Choosing N-representability conditions beyond P, Q and G: 10 electrons in 8 orbitals of the molecule CON(C)O with its N–C4 bond stretched to 2.45 Å

The molecule C₂H₇NO₂ (SMILES CON(C)O, with its heavy atoms numbered from the left), with its N–C4 bond stretched from 1.45 to 2.45 Å. Bond lengths in Å: N–O5 1.42; C4–H11 1.09. We keep 10 electrons in 8 localized RHF/6-31G orbitals, and freeze the other 32. Filled in the mean field: 1 = σ(N–O5), 2 = σ(C4–H11), 3 = sp(N), 4 = p(O5), 5 = σ(N–C4). Empty: 6 = σ*(N–C4), 7 = σ*(N–O5), 8 = σ*(C4–H11).

H = Σ h_pq E_pq + ½ Σ (pq|rs)(E_pq E_rs − δ_qr E_ps), where E_pq = a_p†a_q + b_p†b_q, and a and b annihilate up and down electrons. Our bounds are for this finite model, defined by these rounded integrals, with h_pq = h_qp, (pq|rs) = (qp|rs) = (rs|pq) and all others zero. Repulsion integrals under 15 were replaced by their mean field. All energies are in millihartree.
h11 = −4833, h22 = −3064, h33 = −4307, h44 = −3923, h55 = −3835, h66 = −3259, h77 = −4054, h88 = −2137, h12 = −1, h13 = −215, h14 = −8, h15 = −207, h16 = 103, h17 = −91, h23 = −7, h24 = 3, h25 = −39, h26 = 39, h28 = −125, h34 = 37, h35 = −176, h36 = −74, h37 = −184, h45 = 19, h46 = −24, h56 = −606, h57 = −28, h58 = −47, h67 = −40, h68 = 108, h78 = −4
(11|11) = 744, (11|22) = 177, (11|33) = 472, (11|44) = 597, (11|55) = 405, (11|66) = 317, (11|77) = 687, (11|88) = 173, (22|22) = 695, (22|33) = 192, (22|44) = 161, (22|55) = 290, (22|66) = 404, (22|77) = 179, (22|88) = 637, (33|33) = 806, (33|44) = 307, (33|55) = 482, (33|66) = 375, (33|77) = 547, (33|88) = 187, (44|44) = 766, (44|55) = 279, (44|66) = 234, (44|77) = 548, (44|88) = 157, (55|55) = 534, (55|66) = 452, (55|77) = 442, (55|88) = 282, (66|66) = 497, (66|77) = 343, (66|88) = 392, (77|77) = 697, (77|88) = 175, (88|88) = 636
(13|13) = 25, (14|14) = 40, (15|15) = 20, (17|17) = 204, (26|26) = 29, (28|28) = 158, (35|35) = 44, (36|36) = 29, (37|37) = 54, (47|47) = 24, (56|56) = 164, (57|57) = 22, (67|67) = 15, (68|68) = 22
(11|13) = 30, (11|15) = 37, (11|16) = −26, (11|17) = −45, (11|37) = 62, (11|56) = 133, (11|57) = 24, (11|67) = 19, (22|16) = 22, (22|36) = 17, (22|56) = −115, (22|58) = 23, (33|16) = −23, (33|17) = 150, (33|28) = 16, (33|36) = −16, (33|37) = −22, (33|56) = 180, (33|57) = −18, (33|67) = −26, (33|68) = −16, (44|15) = 19, (44|16) = −27, (44|17) = −173, (44|37) = 50, (44|46) = 24, (44|56) = 63, (44|67) = 23, (55|15) = 23, (55|17) = 103, (55|25) = 16, (55|26) = −19, (55|28) = 47, (55|35) = 41, (55|36) = 28, (55|56) = 102, (55|68) = −15, (66|16) = 19, (66|17) = 68, (66|28) = 90, (66|35) = 23, (66|36) = 23, (66|56) = −22, (77|13) = 21, (77|15) = 31, (77|16) = −24, (77|37) = 40, (77|56) = 158, (77|57) = 16, (88|16) = 21, (88|28) = −23, (88|36) = 16, (88|56) = −110, (88|58) = 22
(13|17) = 19, (13|37) = 33, (14|47) = −27, (15|56) = 21, (15|57) = 19, (17|56) = 60, (17|67) = −16, (25|26) = −17, (26|68) = 21, (28|56) = −38, (35|36) = 35, (35|37) = −16, (57|67) = 16

How cheaply can we bound the energy E of the lowest singlet to within 0.3? The variational 2-RDM (two-electron reduced density matrix) lower bound, or bootstrap, is a semidefinite program. Its unknowns are the one- and two-body moments (expectation values), and it minimizes ⟨H⟩ under conditions that the true state meets. The moments that it finds, the minimizer, need not be those of any state. They can be taken real, and averaged over spin rotations. We start with the sum rules ⟨N⟩ = 10, ⟨E_pq N⟩ = 10⟨E_pq⟩ and ⟨S²⟩ = 0, and with ⟨O†O⟩ ≥ 0 for every O that removes two electrons (the P condition), adds two (Q) or moves one (G). At each step we try further conditions, going on to larger ones, up to a limit, if none gains much. We shortlist them by their results, and from that list keep the cheapest that meets the target, or else the cheapest that gains at least two thirds as much as the best.

For orbital 1, say, α1 = a1†a1, β1 = b1†b1, α1′ = 1 − α1, n1 = E11, m1 = 2 − n1, S1 is its spin, and z1, s1 and d1 project on zero, single and double occupation. A configuration lists the number of electrons in each orbital. The upper bound comes from a trial state, here the lowest singlet eigenvector, at −23290.662. Its main configurations, with their weights rounded down, are 22222000 85.5%, 22220200 8.0%, 22221100 1.9%, 02222020 1.1%, 20222002 0.69%, 22122100 0.56%. Numbers are computed in floating point unless they are called proved. Proved bounds are rounded outwards. Unproved energies and gains can be off by 1 in their last digit, as we round them so that they add up. Working uses the printed numbers, an expectation value given without working uses the unrounded moments, and a 0 may be a small number rounded.

Step 1. P, Q and G give −23296.572, which leaves a gap of 5.910. We show a few of the moments, rounded, in units of 10⁻⁴. We mostly pick ones that differ a lot from the trial state's, or that a test below depends on.
moment | meaning | trial state | minimizer
d7 | σ*(N–O5) doubly occupied | 158 | 183
m2n6 | holes in σ(C4–H11) times electrons in σ*(N–C4) | 81 | 378
m2n8 | holes in σ(C4–H11) times electrons in σ*(C4–H11) | 342 | 406
m5n7 | holes in σ(N–C4) times electrons in σ*(N–O5) | 109 | 506
n6n7 | electrons in σ*(N–C4) times electrons in σ*(N–O5) | 110 | 600
S5·S7 | spin correlation of σ(N–C4) and σ*(N–O5) | 0 | 18
E71E65 | electrons from σ(N–O5) to σ*(N–O5) and from σ(N–C4) to σ*(N–C4) | −948 | −1162
Against the trial state, the minimizer changes the terms of H that move no electrons by +3.21. Among the others, it saves most on moving two electrons from σ(N–O5) and σ(N–C4) to σ*(N–C4) and σ*(N–O5) (−2.57), then a pair from σ(C4–H11) to σ*(C4–H11) (−1.54), then a pair from σ(N–O5) to σ*(N–O5) (−1.52).
With K = n6 + n7 + n8 electrons excited, ⟨K(K − 1)⟩/⟨K⟩ would be 1 for double excitations alone. It is 1.00 in the trial state and 1.50 in the minimizer, whose excitations come in larger bunches.

Erdahl's T1 condition is ⟨O†O + OO†⟩ ≥ 0 for any sum O of products of three annihilators. The three-body terms cancel. T2 is like T1, but for products of a creator followed by two annihilators. The negative eigenvalues of the whole T1 matrix, over spin orbitals, add up to −1980 in those units, with most weight on products of the orbitals 268 (27%), 157 (22%), 266 (4%) and 557 (4%). Those of T2 add up to −8780, led by 5†28 (7%), 6†17 (7%), 6†57 (5%) and 5†26 (4%).

To find the numbered tests, we scan thousands of simple inequalities at the minimizer, and pick a few that it breaks, favouring short ones with a large estimated gain.

(1) An odd number of electrons in σ(C4–H11), σ*(N–C4) and σ*(C4–H11) leaves a net spin. With Y = m2 − n6 − n8 + 1 and T = S2 + S6 + S8, Y + 2Tz is odd, so its square is at least 1, and averaging over rotations gives 3Y² + 4T² ≥ 3.
⟨Y²⟩ = ⟨1 + 3 m2 − n6 − n8 + 2 z2 + 2 d6 + 2 d8 − 2 m2n6 − 2 m2n8 + 2 n6n8⟩ = 10000 + 3(232) − 2187 − 228 + 2(105) + 2(952) + 2(95) − 2(378) − 2(406) + 2(105) = 9227
⟨T²⟩ = ⟨¾ s2 + ¾ s6 + ¾ s8 + 2 S2·S6 + 2 S2·S8 + 2 S6·S8⟩ = ¾(21) + ¾(282) + ¾(38) + 2(7) + 2(−11) + 2(−22) ≈ 204
⟨3Y² + 4T² − 3⟩ = 3(9227) + 4(204) − 30000 = −1503, which is impossible. The trial state gives 0.9.

(2) The spin of σ(N–C4) can couple to σ*(N–O5) only while that holds one electron, and S5·S7 is −¾ in a singlet and ¼ in a triplet. So S5·S7 ≤ ¼ s7.
⟨¼ s7 − S5·S7⟩ = ¼(37) − 18 = −8.75, which is impossible. The trial state gives 8.3.

T2′ extends T2 by letting each of its two squares add its own single annihilators, on any of the same orbitals, to O. Braces limit O to some orbitals. Three sets in braces give the orbitals for each of O's three factors. Doublet or quartet limits O to that spin. We can ask that a few orbitals have a positive reduced density matrix, with only the electron numbers and spins that the other orbitals can complete. Its higher moments are new unknowns, shared with any other condition on those orbitals.
A condition's cost is its number of Lagrange multipliers: one for an equation or inequality, and r(r + 1)/2 for each spin block with r rows, which makes 6304 for P, Q and G. Its least eigenvalue is that of its matrix at the current minimizer, in the moments' units, with a row for each distinct product of operators. Its gain is the rise in the bound when we add it and solve again. A density matrix has a row for each allowed state. Higher moments are chosen to make the least eigenvalue as large as possible, even where kept conditions share them.
To search for good orbitals for a type of condition, we estimate the gains of many choices, solve with up to three of the most promising, and list the best. Other candidates may just take the orbitals of a numbered test. In all we solve with 12 conditions, and list 7.
condition | cost | least eigenvalue | gain
T1 on {8}{1,2}{2,6} | 34 | −64 | 1.419
quartet T2 on {5}†{1,6,7,8}{2,6,7,8} | 55 | −58 | 1.112
(2) for every choice of orbitals | 56 | – | 0.019
density matrix of {2,6,8} | 105 | −4.1 | 1.771
T1 on {2,5,6,8} | 220 | −72 | 1.989
T2 on {2,5,6}†{2,8}{2,3,5,8} | 786 | −75 | 1.669
T2′ on {5,6,7}†{1,7}{1,5,6} | 981 | −82 | 1.537
We keep T1 on {8}{1,2}{2,6}, and the gap falls to 4.491.

Step 2.
moment | meaning | trial state | minimizer
d7 | σ*(N–O5) doubly occupied | 158 | 181
m1n6 | holes in σ(N–O5) times electrons in σ*(N–C4) | 129 | 477
n6n7 | electrons in σ*(N–C4) times electrons in σ*(N–O5) | 110 | 515
E71E65 | electrons from σ(N–O5) to σ*(N–O5) and from σ(N–C4) to σ*(N–C4) | −948 | −1197
E75E67 | electrons from σ(N–C4) to σ*(N–O5) and from σ*(N–O5) to σ*(N–C4) | 23 | −70
⟨K(K − 1)⟩/⟨K⟩ is 1.44, against 1.00 in the trial state.

The negative eigenvalues of T1 add up to −1470, led by 157 (7%), 166 (6%), 268 (6%) and 156 (6%). Those of T2 add up to −8332, led by 6†57 (4%), 5†16 (3%), 6†17 (3%) and 6†56 (3%).

(3) W = S1·S7 − S5·S7 vanishes unless σ*(N–O5) has an unpaired electron. If only orbital 1 has one too, W ≥ −¾, and if only 5 has, W ≥ −¼. If both have, W is 0 in the quartet and ±½√3 in the doublets. So, rounding down, W ≥ −⅞ s7.
⟨⅞ s7 + S1·S7 − S5·S7⟩ = ⅞(40) + (−26) − 22 = −13, which is impossible. The trial state gives 4.9.

(4) This tests the amplitude for moving an electron from σ(N–C4) to σ*(N–C4) with the T2 operators u = b7†b5a7, v = b7†b6a7 and w = b7†a1b6, writing (u,v) for ⟨u†v + vu†⟩.
(u,u) = ⟨β5α7β7′ + β5′α7′β7⟩ = ⟨½ n7 − d7 − ⅔ S5·S7⟩ = ½(401) − 181 − ⅔(22) ≈ 4.8
(v,v) = ⟨β6α7β7′ + β6′α7′β7⟩ = ⟨½ n7 − d7 − ⅔ S6·S7⟩ = ½(401) − 181 − ⅔(−22) ≈ 34
(w,w) = ⟨α1β6β7′ + α1′β6′β7⟩ = ⟨½ n6 − ¼ m1n6 + ¼ m1n7 − ¼ n6n7 − ⅓ S1·S6 + ⅓ S1·S7 − ⅓ S6·S7⟩ = ½(2225) − ¼(477) + ¼(673) − ¼(515) − ⅓(3) + ⅓(−26) − ⅓(−22) ≈ 1030
(u,v) = ⟨b6†b5α7 − b6†b5β7⟩ = ⟨⅙ E65n7 + ⅓ E75E67⟩ = ⅙(−44) + ⅓(−70) ≈ −31
(u,w) = ⟨−a7†b5†b6a1⟩ = ⟨−⅙ E51E76 − ⅓ E71E56⟩ = −⅙(−378) − ⅓(448) ≈ −86
(v,w) = ⟨−a7†a1β6 + a7†a1β7⟩ = ⟨½ E71n7 − ⅓ E71n6 − ⅙ E61E76⟩ = ½(−56) − ⅓(139) − ⅙(−20) = −71
For O = 7u + 5v + w, (O,O) = 49(4.8) + 25(34) + 1030 + 70(−31) + 14(−86) + 10(−71) ≈ −1969, which is impossible. The trial state gives 525.

We solve with 12 conditions, and list 9.
condition | cost | least eigenvalue | gain
(4) with any coefficients | 6 | −26 | 0.153
T2 on {7}†{1,7}{5,6} | 46 | −58 | 0.232
density matrix of {1,5,7} | 105 | −2.6 | 0.389
T2′ on {1,7}†{7}{3,5,6} | 274 | −73 | 0.289
quartet T2 on {2,5,6,8} | 300 | −41 | 0.916
(3) for every choice of orbitals | 336 | – | 0.036
quartet T2 on {1,5,6,7}†{1,6,7,8}{5,6,7,8} | 820 | −70 | 0.912
T1 on {2,3,5,6,8} | 875 | −42 | 0.985
T1 on {2,5,6}{6,7,8}{1,2,5,6} | 981 | −42 | 0.938
We keep quartet T2 on {2,5,6,8}, and the gap falls to 3.575.

Step 3.
moment | meaning | trial state | minimizer
m1n6 | holes in σ(N–O5) times electrons in σ*(N–C4) | 129 | 477
n6n7 | electrons in σ*(N–C4) times electrons in σ*(N–O5) | 110 | 501
E65 | an electron from σ(N–C4) to σ*(N–C4) | −1226 | −1202
E71E65 | electrons from σ(N–O5) to σ*(N–O5) and from σ(N–C4) to σ*(N–C4) | −948 | −1195
E75E67 | electrons from σ(N–C4) to σ*(N–O5) and from σ*(N–O5) to σ*(N–C4) | 23 | −57
⟨K(K − 1)⟩/⟨K⟩ is 1.42, against 1.00 in the trial state.

The negative eigenvalues of T1 add up to −1367, led by 156 (7%), 157 (7%), 166 (6%) and 167 (6%). Those of T2 add up to −7543, led by 6†57 (4%), 5†16 (4%), 6†17 (4%) and 5†17 (3%).

(5) This tests the amplitude for moving an electron from σ(N–C4) to σ*(N–C4) with the T2 operators u = b7†b5a7, v = b7†b6a7, w = a6†a1a7 and x = b7†a1b6.
(u,u) = ⟨β5α7β7′ + β5′α7′β7⟩ = ⟨½ n7 − d7 − ⅔ S5·S7⟩ = 6
(v,v) = ⟨β6α7β7′ + β6′α7′β7⟩ = ⟨½ n7 − d7 − ⅔ S6·S7⟩ = 31
(w,w) = ⟨α1α6′α7 + α1′α6α7′⟩ = ⟨½ n7 + ¼ m1n6 − ¼ m1n7 − ¼ n6n7 − ⅓ S1·S6 + ⅓ S1·S7 − ⅓ S6·S7⟩ = 19
(x,x) = ⟨α1β6β7′ + α1′β6′β7⟩ = ⟨½ n6 − ¼ m1n6 + ¼ m1n7 − ¼ n6n7 − ⅓ S1·S6 + ⅓ S1·S7 − ⅓ S6·S7⟩ = 1018
(u,v) = ⟨b6†b5α7 − b6†b5β7⟩ = ⟨⅙ E65n7 + ⅓ E75E67⟩ = −22
(u,w) = ⟨a1†b7†b5a6⟩ = ⟨⅙ E15E76 + ⅓ E75E16⟩ = 12
(u,x) = ⟨−a7†b5†b6a1⟩ = ⟨−⅙ E51E76 − ⅓ E71E56⟩ = −85
(v,w) = ⟨a6†b6†b7a1⟩ = ⟨½ E61E67⟩ = 22
(v,x) = ⟨−a7†a1β6 + a7†a1β7⟩ = ⟨½ E71n7 − ⅓ E71n6 − ⅙ E61E76⟩ = −73
(w,x) = ⟨a7†b7†b6a6⟩ = ⟨½ E76²⟩ = 66
For O = 5u + 4v − 3w + x, (O,O) = 25(6) + 16(31) + 9(19) + 1018 + 40(−22) − 30(12) + 10(−85) − 24(22) + 8(−73) − 6(66) = −1763, which is impossible. The trial state gives 564.

We solve with 11 conditions, and list 7.
condition | cost | least eigenvalue | gain
T2 on {1,6,7}†{7}{1,5,6,7} | 276 | −52 | 0.346
quartet T2 on {1,5,6,7} | 300 | −62 | 0.703
T2 on {6,7}†{6,7}{1,5,6} | 308 | −54 | 0.295
quartet T2 on {1,2,3,5,6,7}†{1,6,7}{5,6,7} | 666 | −68 | 0.889
T1 on {2,3,5,6,8} | 875 | −8.5 | 0.180
T1 on {1,3,5,6,7} | 875 | −67 | 0.802
T2′ on {5,6,7}†{1,7}{1,5,6} | 981 | −67 | 0.644
We keep quartet T2 on {1,5,6,7}, and the gap falls to 2.872.

Step 4.
moment | meaning | trial state | minimizer
m1n8 | holes in σ(N–O5) times electrons in σ*(C4–H11) | 7 | 171
m2n7 | holes in σ(C4–H11) times electrons in σ*(N–O5) | 7 | 186
n7n8 | electrons in σ*(N–O5) times electrons in σ*(C4–H11) | 7 | 207
E65 | an electron from σ(N–C4) to σ*(N–C4) | −1226 | −1218
E71E65 | electrons from σ(N–O5) to σ*(N–O5) and from σ(N–C4) to σ*(N–C4) | −948 | −1121
Against the trial state, the minimizer changes the terms of H that move no electrons by +5.60. Among the others, it saves most on moving two electrons from σ(N–O5) and σ(N–C4) to σ*(N–C4) and σ*(N–O5) (−2.08), then an electron from σ(N–C4) to σ*(N–C4) (−1.00), then a pair from sp(N) to σ*(N–O5) (−0.89).
⟨K(K − 1)⟩/⟨K⟩ is 1.33, against 1.00 in the trial state.

The negative eigenvalues of T1 add up to −863, led by 258 (6%), 156 (6%), 256 (6%) and 567 (5%). Those of T2 add up to −5407, led by 6†28 (2%), 5†56 (2%), 7†17 (2%) and 6†56 (2%).

We solve with 24 conditions, and list 12. From a long list like this one we also drop some at random, but never the best of all.
condition | cost | least eigenvalue | gain
quartet T2 on {1,3,5,7} | 300 | −6.0 | 0.109
T1 on {1,3,5,6,7} | 875 | −17 | 0.197
T2′ on {2,5,6,8}†{2,6}{2,6,8} | 898 | −2.5 | 0.064
density matrix of {1,5,6,7} | 902 | −0.52 | 0.498
T2 on {1,2,6,7,8}†{6,8}{2,6,8} | 940 | −14 | 0.043
T1 on {2,8}{3,5,6,8}{4,5,6,8} | 997 | −7.4 | 0.133
density matrices of {1,5,6,7} and {2,5,6,8} | 1804 | −0.52 | 0.815
T2 on {1,3,5,7}†{1,7}{1,3,5,6,7} | 2486 | −20 | 0.310
T1 on {1,3,4,5,6,7} | 2695 | −19 | 0.456
T2′ on {1,2,5,6,8}†{2,8}{2,3,5,6,8} | 4908 | −27 | 0.245
T1 on {1,5,6,7,8}{2,3,5,6,7}{1,3,5,6,7,8} | 5986 | −34 | 0.615
T1 on {1,2,3,5,6,7,8} | 6958 | −39 | 0.793
We keep the density matrices of {1,5,6,7} and {2,5,6,8}, and the gap falls to 2.057.

Step 5. The unit is now 10⁻⁵.
moment | meaning | trial state | minimizer
z4 | p(O5) empty | 32 | 58
m2n7 | holes in σ(C4–H11) times electrons in σ*(N–O5) | 69 | 964
n7n8 | electrons in σ*(N–O5) times electrons in σ*(C4–H11) | 71 | 1418
S4·S6 | spin correlation of p(O5) and σ*(N–C4) | 0 | −144
E71E65 | electrons from σ(N–O5) to σ*(N–O5) and from σ(N–C4) to σ*(N–C4) | −9484 | −10698

The negative eigenvalues of T1 add up to −5805, led by 128 (8%), 568 (8%), 368 (7%) and 567 (6%). Those of T2 add up to −30879, led by 7†28 (3%), 5†56 (3%), 5†57 (2%) and 7†17 (2%).

(6) The spin of σ*(N–C4) can couple to p(O5) only while that holds one electron. So S4·S6 ≥ −¾ s4.
⟨¾ s4 + S4·S6⟩ = ¾(147) + (−144) ≈ −34, which is impossible. The trial state gives 6.9.

We solve with 6 conditions, and list 5.
condition | cost | least eigenvalue | gain
density matrix of {4,6} | 15 | −6.9 | 0.013
density matrix of {1,3,4,7} | 902 | −1.6 | 0.209
T1 on {1,2,3,5,6,7,8} | 6958 | −243 | 0.349
quartet T2 on {1,3,4,5,6,7,8} | 10878 | −205 | 0.720
T2 on {1,3,5,6,7,8}†{1,3,5,6,7}{1,3,5,6,7} | 13155 | −282 | 0.449
We keep quartet T2 on {1,3,4,5,6,7,8}, and the gap falls to 1.337.

Step 6. The unit is now 10⁻⁴.
moment | meaning | trial state | minimizer
m1n8 | holes in σ(N–O5) times electrons in σ*(C4–H11) | 7 | 76
m2n7 | holes in σ(C4–H11) times electrons in σ*(N–O5) | 7 | 94
n7n8 | electrons in σ*(N–O5) times electrons in σ*(C4–H11) | 7 | 108
E71E65 | electrons from σ(N–O5) to σ*(N–O5) and from σ(N–C4) to σ*(N–C4) | −948 | −1050
E82E65 | electrons from σ(C4–H11) to σ*(C4–H11) and from σ(N–C4) to σ*(N–C4) | 650 | 769

The negative eigenvalues of T1 add up to −243, led by 268 (13%), 258 (12%), 128 (7%) and 567 (7%). Those of T2 add up to −1334, led by 6†28 (4%), 5†56 (4%), 7†28 (4%) and 5†28 (3%).

We solve with 10 conditions, and list 7.
condition | cost | least eigenvalue | gain
density matrix of {2,3,6,8} | 902 | −0.10 | 0.049
T1 on {1,3,4,5,6,7} | 2695 | −3.3 | 0.101
T1 on {2,5,7}{3,6,8}{1,3,4,5,6,8} | 3642 | −5.6 | 0.066
T2 on {1,3,5,6,7,8}†{1,3,5,6,7}{1,3,5,6,7} | 13155 | −3.1 | 0.051
quartet T2 on {1,2,3,4,5,6,7,8}†{1,3,5,6,7,8}{2,3,5,6,7,8} | 14196 | −14 | 0.077
all of T1 | 15792 | −16 | 0.255
T2′ on {1,2,3,5,6,7,8}†{1,5,6}{2,3,5,6,7,8} | 34006 | −31 | 0.665
The last addition has cut the gain of T2 on {1,3,5,6,7,8}†{1,3,5,6,7}{1,3,5,6,7} from 0.449 to 0.051. We keep T2′ on {1,2,3,5,6,7,8}†{1,5,6}{2,3,5,6,7,8}, and the gap falls to 0.672.

Step 7.
moment | meaning | trial state | minimizer
m1n8 | holes in σ(N–O5) times electrons in σ*(C4–H11) | 7 | 70
m2n7 | holes in σ(C4–H11) times electrons in σ*(N–O5) | 7 | 98
n7n8 | electrons in σ*(N–O5) times electrons in σ*(C4–H11) | 7 | 110
E73² | a pair from sp(N) to σ*(N–O5) | −631 | −689
E71E65 | electrons from σ(N–O5) to σ*(N–O5) and from σ(N–C4) to σ*(N–C4) | −948 | −992
Against the trial state, the minimizer changes the terms of H that move no electrons by +1.67. Among the others, it saves most on moving two electrons from σ(N–O5) and σ(N–C4) to σ*(N–C4) and σ*(N–O5) (−0.53), then a pair from sp(N) to σ*(N–O5) (−0.31), then an electron from σ(N–O5) to σ*(N–O5) (−0.29).

The negative eigenvalues of T1 add up to −69, led by 248 (13%), 268 (12%), 258 (11%) and 177 (8%). Those of T2 add up to −403, led by 7†17 (6%), 6†28 (5%), 8†28 (4%) and 2†28 (4%).

We solve with 8 conditions, and list 7.
condition | cost | least eigenvalue | gain
density matrix of {2,3,6,8} | 902 | −0.15 | 0.041
all of T1 | 15792 | −4.3 | 0.150
quartet T2 | 25200 | −3.6 | 0.039
T2 on {1,2,3,4,5,6,7,8}†{2,8}{1,2,3,4,5,6,7,8} | 30660 | −17 | 0.061
T2′ on {1,2,3,5,6,7,8}†{2,3,8}{1,2,3,5,6,7,8} | 35700 | −23 | 0.088
T2′ on {1,3,4,5,6,7,8}†{1,2,3,4,5,7}{1,3,4,5,7,8} | 70563 | −19 | 0.175
T2 on {1,3,4,5,6,7}†{2,3,4,5,7,8}{1,2,3,4,5,6,7,8} | 78183 | −7.2 | 0.149
We keep all of T1, and the gap falls to 0.522.

Step 8.
moment | meaning | trial state | minimizer
m1n8 | holes in σ(N–O5) times electrons in σ*(C4–H11) | 7 | 92
m2n7 | holes in σ(C4–H11) times electrons in σ*(N–O5) | 7 | 120
n7n8 | electrons in σ*(N–O5) times electrons in σ*(C4–H11) | 7 | 124
E71 | an electron from σ(N–O5) to σ*(N–O5) | 401 | 398
E71E65 | electrons from σ(N–O5) to σ*(N–O5) and from σ(N–C4) to σ*(N–C4) | −948 | −991

The negative eigenvalues of T2 add up to −229, led by 7†17 (12%), 7†77 (7%), 8†28 (7%) and 2†28 (5%).

We solve with 4 conditions, and list 3.
condition | cost | least eigenvalue | gain
density matrix of {2,3,6,8} | 902 | −0.11 | 0.042
quartet T2 | 25200 | −1.4 | 0.018
T2 on {1,2,3,4,5,6,7,8}†{1,3,5,6,7,8}{1,2,3,5,6,7,8} | 88116 | −19 | 0.131
We keep T2 on {1,2,3,4,5,6,7,8}†{1,3,5,6,7,8}{1,2,3,5,6,7,8}, and the gap falls to 0.391.

We stop here, as the conditions have grown too costly.

These eight additions cost 151230, and fall short of the target. Leaving out each addition in turn would lose 0.000, 0.000, 0.000, 0.048, 0.041, 0.018, 0.055 and 0.131. For comparison, P, Q and G would leave 1.750 with all of T1 at a cost of 15792, or 0.115 with all of T2′ at a cost of 164856.

For the conditions that we kept, the Lagrange multipliers write H as a constant plus terms with nonnegative expectation values (a sum-of-squares certificate, too long to print). Rounding them and the trial state, checking in exact arithmetic and rounding the result outwards proves −23291.054 ≤ E ≤ −23290.662.
Evaluating the certificate in the trial state shows where the remaining gap is, rounded so as to add up: 0.002 in P, 0.019 in Q, 0.137 in G, 0.030 in the density matrices of {1,5,6,7} and {2,5,6,8}, 0.028 in quartet T2 on {1,3,4,5,6,7,8}, 0.025 in T2′ on {1,2,3,5,6,7,8}†{1,5,6}{2,3,5,6,7,8}, 0.033 in all of T1 and 0.117 in T2 on {1,2,3,4,5,6,7,8}†{1,3,5,6,7,8}{1,2,3,5,6,7,8}. The other conditions have under 0.001 each.